A sum of squares for a multi-spin Ising model in a transverse field on an infinite decorated chain of three sites per cell

Each site has a spin ½ with Pauli matrices X, Y, Z, and a string is a product of these. H is the sum of h over all shifts of the site numbers by multiples of 3. Enclose the ground-state energy per cell, e₀, for
  (a) h = Z₁Z₂Z₄ − 5X₁ − 5X₂ − 5X₃
  (b) h = −2Z₁Z₂Z₄ − X₁ − X₂ − X₃
  (c) h = −Z₁Z₂Z₄ − 3X₁ − 3X₂ − 3X₃
  (d) h = −2Z₁Z₂Z₄ − 3X₁ − X₂ − X₃

Bounds are rounded outwards (lower ones down, upper ones up). Unless stated otherwise, percentages come from the rounded numbers as printed.

(a) Giving each term its own lowest eigenvalue, e₀ ≥ −16. The aim is to write the energy as a constant plus squares A†A, whose means cannot be negative. H is unchanged by shifts. Average the ground state over them, and write ≃ between operators that then have equal means. In A†A, two strings with real coefficients leave a cross term only if they commute, and a relative factor i reverses that. Take
  A₁ = 10 + Z₁Z₂Z₄ − 5X₂ − 5X₄
    A₁² = 151 + 20Z₁Z₂Z₄ − 100X₂ − 100X₄ + 50X₂X₄ ≃ 151 + 20Z₁Z₂Z₄ − 100X₂ − 100X₁ + 50X₂X₄
Let W = A₁², and compare it with the energy term by term:
operator | coefficient in W | in 20h
Z₁Z₂Z₄ | 20 | 20
X₁ | −100 | −100
X₂ | −100 | −100
X₃ | 0 | −100
X₂X₄ | 50 | 0
1 | 151 | 0
So 20h ≃ W − 151 − 100X₃ − 50X₂X₄. As ⟨W⟩ ≥ 0 and no string's mean exceeds 1 in size, e₀ ≥ (−151 − 100 − 50)/20 = −15.05.

For an upper bound, take the state with X₁ = X₂ = X₃ = 1, repeated every three sites. Only products of the fixed strings have nonzero means, so ⟨Z₁Z₂Z₄⟩ = 0. This gives ⟨h⟩ = −5 − 5 − 5 = −15.

Hence −15.05 ≤ e₀ ≤ −15, a gap of 0.33% of the trial energy's depth below the spectrum's mean (at 0). A ring of 12 sites gives −15.033 (uncertified).

(b) Term by term, e₀ ≥ −5. Average as before. Take
  A₁ = 1 − 3X₄ + X₅ − 2iZ₁Z₂Y₄
    A₁†A₁ = 15 − 6X₄ + 2X₅ − 6X₄X₅ − 12Z₁Z₂Z₄ ≃ 15 − 6X₁ + 2X₂ − 6X₁X₂ − 12Z₁Z₂Z₄
  A₂ = 10 − 6Z₁Z₂Z₄ − 3X₁ − 5X₂
    A₂² = 170 − 120Z₁Z₂Z₄ − 60X₁ − 100X₂ + 30X₁X₂
Let W = 5A₁†A₁ + A₂²:
operator | in W | in 90h
Z₁Z₂Z₄ | 5·(−12) − 120 = −180 | −180
X₁ | 5·(−6) − 60 = −90 | −90
X₂ | 5·2 − 100 = −90 | −90
X₃ | 0 | −90
X₁X₂ | 5·(−6) + 30 = 0 | 0
1 | 5·15 + 170 = 245 | 0
So 90h ≃ W − 245 − 90X₃. Thus e₀ ≥ (−245 − 90)/90 = −67/18 ≥ −3.7223.

For an upper bound, start from the state with X₁ = X₂ = X₃ = 1, repeated every three sites. With c = cos θ and s = sin θ, U = exp(iθG/2) has U†PU = cP + i·sPG if P anticommutes with G. Apply U, with all its repeats, for
  G = Z₁Y₂Z₄, c₁ = 4/5, s₁ = 3/5
Only products of the fixed strings have nonzero means in the starting state, so ⟨Z₁Z₂Z₄⟩ = s₁ = 3/5, ⟨X₁⟩ = c₁² = 16/25, ⟨X₂⟩ = c₁ = 4/5, ⟨X₃⟩ = 1. This gives ⟨h⟩ = −2·(3/5) − 16/25 − 4/5 − 1 = −3.64.

Hence −3.7223 ≤ e₀ ≤ −3.64, a gap of 2.3% of the trial energy's depth below the spectrum's mean (at 0). A ring of 12 sites gives −3.655. Of the unrounded lower bound's slack in that ring, in shares rounded to add up, the squares in turn hold 50%, 50%, and the leftover terms 0%.

(c) Term by term, e₀ ≥ −10. Average as before. Take
  A₁ = 6 − Z₁Z₂Z₄ − 3X₁ − 3X₂
    A₁² = 55 − 12Z₁Z₂Z₄ − 36X₁ − 36X₂ + 18X₁X₂
Let W = A₁²:
operator | in W | in 12h
Z₁Z₂Z₄ | −12 | −12
X₁ | −36 | −36
X₂ | −36 | −36
X₃ | 0 | −36
X₁X₂ | 18 | 0
1 | 55 | 0
So 12h ≃ W − 55 − 36X₃ − 18X₁X₂. Thus e₀ ≥ (−55 − 36 − 18)/12 = −109/12 ≥ −9.0834.

For an upper bound, take the state with X₁ = X₂ = X₃ = 1, repeated every three sites. Then ⟨Z₁Z₂Z₄⟩ = 0. This gives ⟨h⟩ = −3 − 3 − 3 = −9.

Hence −9.0834 ≤ e₀ ≤ −9, a gap of 0.93% of the trial energy's depth below the spectrum's mean (at 0). A ring of 12 sites gives −9.056.

(d) Term by term, e₀ ≥ −7. Average as before. Take
  A₁ = 3 − 5X₄ + 2X₅ − 2iZ₁Z₂Y₄
    A₁†A₁ = 42 − 30X₄ + 12X₅ − 20X₄X₅ − 20Z₁Z₂Z₄ ≃ 42 − 30X₁ + 12X₂ − 20X₁X₂ − 20Z₁Z₂Z₄
  A₂ = 2 − 5Z₁Z₂Z₄ + 3iY₁Z₂Z₄ + 2iZ₁Y₂Z₄
    A₂†A₂ = 42 − 20Z₁Z₂Z₄ − 30X₁ − 20X₂ + 12X₁X₂
Let W = A₁†A₁ + 2A₂†A₂:
operator | in W | in 30h
Z₁Z₂Z₄ | −20 + 2·(−20) = −60 | −60
X₁ | −30 + 2·(−30) = −90 | −90
X₂ | 12 + 2·(−20) = −28 | −30
X₃ | 0 | −30
X₁X₂ | −20 + 2·12 = 4 | 0
1 | 42 + 2·42 = 126 | 0
So 30h ≃ W − 126 − 2X₂ − 30X₃ − 4X₁X₂. Thus e₀ ≥ (−126 − 2 − 30 − 4)/30 = −27/5 = −5.4.

For an upper bound, start from the state with X₁ = X₂ = X₃ = 1, repeated every three sites. Apply U, with all its repeats, for
  G = Z₁Y₂Z₄, c₁ = 24/25, s₁ = 7/25
Then ⟨Z₁Z₂Z₄⟩ = s₁ = 7/25, ⟨X₁⟩ = c₁² = 576/625, ⟨X₂⟩ = c₁ = 24/25, ⟨X₃⟩ = 1. This gives ⟨h⟩ = −2·(7/25) − 3·(576/625) − 24/25 − 1 = −5.2848.

Hence −5.4 ≤ e₀ ≤ −5.2848, a gap of 2.2% of the trial energy's depth below the spectrum's mean (at 0). A ring of 12 sites gives −5.289. The squares hold 31%, 61%, and the leftover terms 8%.